An off-centre donor in a parabolic well

The confinement has ω_z = 0.25. In effective atomic units and without spin, H = ½p² + 0.03125(z − 4)² − 1/r. Enclose E, the lowest level with L_z = m = 0, in the 3D continuum.

Bounds, including intermediate ones, are rounded outwards (lower ones down, upper ones up), and each ε up to which W ≥ 0 is proved is rounded down. Gaps and percentages come from the printed numbers.

Expanded, H = H₀ − 1/r with H₀ = ½p² + 0.03125z² − 0.25z + 0.5. Its spectrum in the sector starts at E₀ = 0.5·0.25 = 0.125.

Dropping the harmonic terms leaves the Coulomb level n = 1, so E ≥ −1/2. Giving 0.49p² to the attraction puts its level n = 1 at −0.5/0.98. Then H₀ − 0.49p² starts at 0.125·√0.02 ≥ 0.0176. Together, E ≥ −0.4927. From above, the trial function e^(−λr) with nℓ = 1s has ⟨H⟩ = 0.5λ² − λ + 0.5 + 0.03125/λ², and λ = 1.1 gives E ≤ 0.0309.

To prove E ≥ ε, show that H − ε has no negative eigenvalue. For a share t of the kinetic energy, write H − ε = [t(p² + λ²)/2 − 1/r] + W. The bracket is diagonal in the Sturmians, which are Coulomb functions with the common exponent λ and ⟨1/r⟩ = 1. Its entries are tλn − 1, with n = radial nodes + ℓ + 1, so only the first few are negative. If W ≥ 0, then W ≥ WP(PWP)⁻¹PW for any projector P (Aronszajn), and with P on a few Sturmians that leaves a finite matrix. For one function φ, with w = ⟨s, Wφ⟩ on each Sturmian s, the determinant changes sign, so that one negative eigenvalue is lifted, if ⟨φ, Wφ⟩ + Σw²/(tλn − 1) < 0. Sturmians left out of a table have w = 0.

Take t = 0.49, λ = 1.2 and ε = −0.27. Then H₀ − 0.245p² starts at 0.125·√0.51 ≥ 0.089267. That is at least ε + tλ²/2 = 0.0828, so W ≥ 0. For the single Sturmian φ with nℓ = 1s,
  Wφ = [0.612/r + 0.05 + 0.03125z² − 0.25z]φ.
The table has each operator's element between s and φ at λ = 1. By scaling, w is their sum with the weights 0.05/1.2 ≈ 0.041667, 0.03125/1.2³ ≈ 0.018084 and −0.25/1.2² ≈ −0.17361, plus 0.612 for s = φ.
s (nℓ) | overlap | z² | z | w | tλn − 1 | w²/(tλn − 1)
1s | 1 | 1 | 0 | 0.6718 | −0.412 | −1.095
2s | −√2/2 | −3√2/2 | 0 | −0.06782 | 0.176 | 0.02613
2p | 0 | 0 | √2 | −0.2455 | 0.176 | 0.3424
3s | 0 | √3 | 0 | 0.03132 | 0.764 | 0.0013
3p | 0 | 0 | −√2/2 | 0.1228 | 0.764 | 0.01974
3d | 0 | √6 | 0 | 0.04430 | 0.764 | 0.0026
4s | 0 | −1/2 | 0 | −0.009042 | 1.352 | 6.0e-5
4d | 0 | −1 | 0 | −0.01808 | 1.352 | 2.4e-4
The last column and ⟨φ, Wφ⟩ = 0.6718 add up to −0.031 < 0. That lifts the bracket's only negative entry, so E ≥ −0.27.

A mixture φ = Σ c·s does better, at t = 0.7, λ = 0.8 and ε = −0.169. Then H₀ − 0.35p² starts at 0.125·√0.3 ≥ 0.068465. That covers ε + tλ²/2 = 0.055. With ⟨X⟩ for ⟨s, Xφ⟩ at λ = 0.8,
  w = ⟨s, Wφ⟩ = 0.24·n·c + 0.349⟨1⟩ + 0.03125⟨z²⟩ − 0.25⟨z⟩.
s (nℓ) | c | ⟨1⟩ | ⟨z²⟩ | ⟨z⟩ | w | tλn − 1 | w²/(tλn − 1)
1s | 10 | 11.616 | 15.388 | 4.4194 | 5.830 | −0.44 | −77.25
2s | 1 | −6.339 | −27.76 | −9.375 | −0.2561 | 0.12 | 0.55
2p | 2 | 5.000 | 35.16 | 17.41 | −0.5488 | 0.12 | 2.510
3s | 0 | −1.531 | 14.69 | 7.655 | −1.989 | 0.68 | 5.818
3p | 0 | −2.500 | −52.73 | −4.799 | −1.321 | 0.68 | 2.566
3d | 0 | 0 | 30.927 | 10.825 | −1.740 | 0.68 | 4.452
4s | 0 | 0 | 2.6640 | −2.2097 | 0.6357 | 1.24 | 0.33
4p | 0 | 0 | 33.35 | −2.471 | 1.660 | 1.24 | 2.222
4d | 0 | 0 | −2.958 | −4.419 | 1.012 | 1.24 | 0.8259
4f | 0 | 0 | 29.646 | 0 | 0.9264 | 1.24 | 0.6921
5s | 0 | 0 | −3.088 | 0 | −0.09650 | 1.8 | 0.0052
5p | 0 | 0 | −7.861 | 0 | −0.2457 | 1.8 | 0.034
5d | 0 | 0 | −5.167 | 0 | −0.1615 | 1.8 | 0.014
5f | 0 | 0 | −10.48 | 0 | −0.3275 | 1.8 | 0.060
Here Σ cw = 56.95 and the last column sums to −57.17. Their total is negative, so E ≥ −0.169.

Now P takes all Sturmians with n ≤ N. The upper bound is Rayleigh–Ritz's in the same shells, with its own λ, and both are checked in interval arithmetic.
N | functions | λ | t | lower | upper | gap/binding | seconds, given λ
1 | 1 | 1.2 | 0.49 | −0.27 | 0.04 | 1.4 | 0.01
2 | 3 | 1 | 0.45 | −0.135 | −0.069 | 0.29 | 0.01
3 | 6 | 0.9 | 0.48 | −0.1078 | −0.0986 | 0.040 | 0.02
5 | 15 | 0.9 | 0.48 | −0.1043 | −0.1021 | 0.0096 | 0.01
7 | 28 | 1 | 0.4 | −0.10351 | −0.10307 | 0.0019 | 0.01
10 | 55 | 1.2 | 0.289 | −0.103282 | −0.103246 | 1.6e-4 | 0.03
14 | 105 | 1.5 | 0.19 | −0.1032590 | −0.10325746 | 6.7e-6 | 0.03
20 | 210 | 1.5 | 0.19 | −0.103257736 | −0.103257721 | 6.6e-8 | 0.08
The binding energy obeys 0.228257721 ≤ E₀ − E ≤ 0.228257736, and relative gaps use its lower end. The earlier lower bounds fall short of the best upper one by 174% (free atom), 171% (shared kinetic energy), 73% (one-function projection) and 29% (mixture).

Perturbation theory from −1/2 adds 0.53125 at first order, and −0.003499 (ℓ = 0), −9/64 (ℓ = 1) and −5/1536 (ℓ = 2) at second order. Its total, −0.1161, is below the best lower bound by 5.6% of the binding energy.

Keeping only the lowest angular momenta, at N = 10 and the same λ, with t searched afresh:
max ℓ | its weight in ψ at N = 20 (uncertified) | lower | upper
0 | 0.6557 | −0.25 | 0.03
1 | 0.2997 | −0.140 | −0.078
2 | 0.0402 | −0.1073 | −0.1008
3 | 0.0017 | −0.1045 | −0.1017
4 | 0.0023 | −0.10398 | −0.10280

At N = 10 and λ = 1.2, a small t leaves more Sturmians with tλn < 1, and a large t makes W ≥ 0 fail sooner:
t | 1/(tλ) | W ≥ 0 is proved up to ε = | lower
0.03 | 27.8 | 0.1015 | none found
0.07 | 11.9 | 0.0701 | none found
0.2 | 4.17 | −0.0322 | −0.103319
0.289 | 2.88 | −0.1027 | −0.103282
0.57 | 1.46 | −0.3285 | −0.329

The best Ritz function's moments (uncertified), with the first trial's in brackets, are ⟨1/r⟩ ≈ 0.562 (1.10), ⟨x² + y²⟩ ≈ 5.48 (1.65), ⟨z²⟩ ≈ 6.58 (0.826) and ⟨z⟩ ≈ 1.96 (0).

Other levels, bounded the same way:
sector | level | lower | upper | level − E ≥ | ≤
m = 1 | 1 | 0.02350 | 0.02351 | 0.12675 | 0.12677
m = 2 | 1 | 0.06593 | 0.06610 | 0.16918 | 0.16936

The sector's lowest level of H + gz is concave in g, and its slope is the mean ⟨z⟩. So the chords between lower bounds at ±g and E ≤ −0.103257721 enclose that mean.
g | lower at g | lower at −g | mean ≥ | ≤
0.07 | −0.022748933 | −0.339252250 | 1.1 | 3.4
0.007 | −0.090437267 | −0.117896102 | 1.83 | 2.10
0.0008 | −0.101705108 | −0.104834141 | 1.940 | 1.971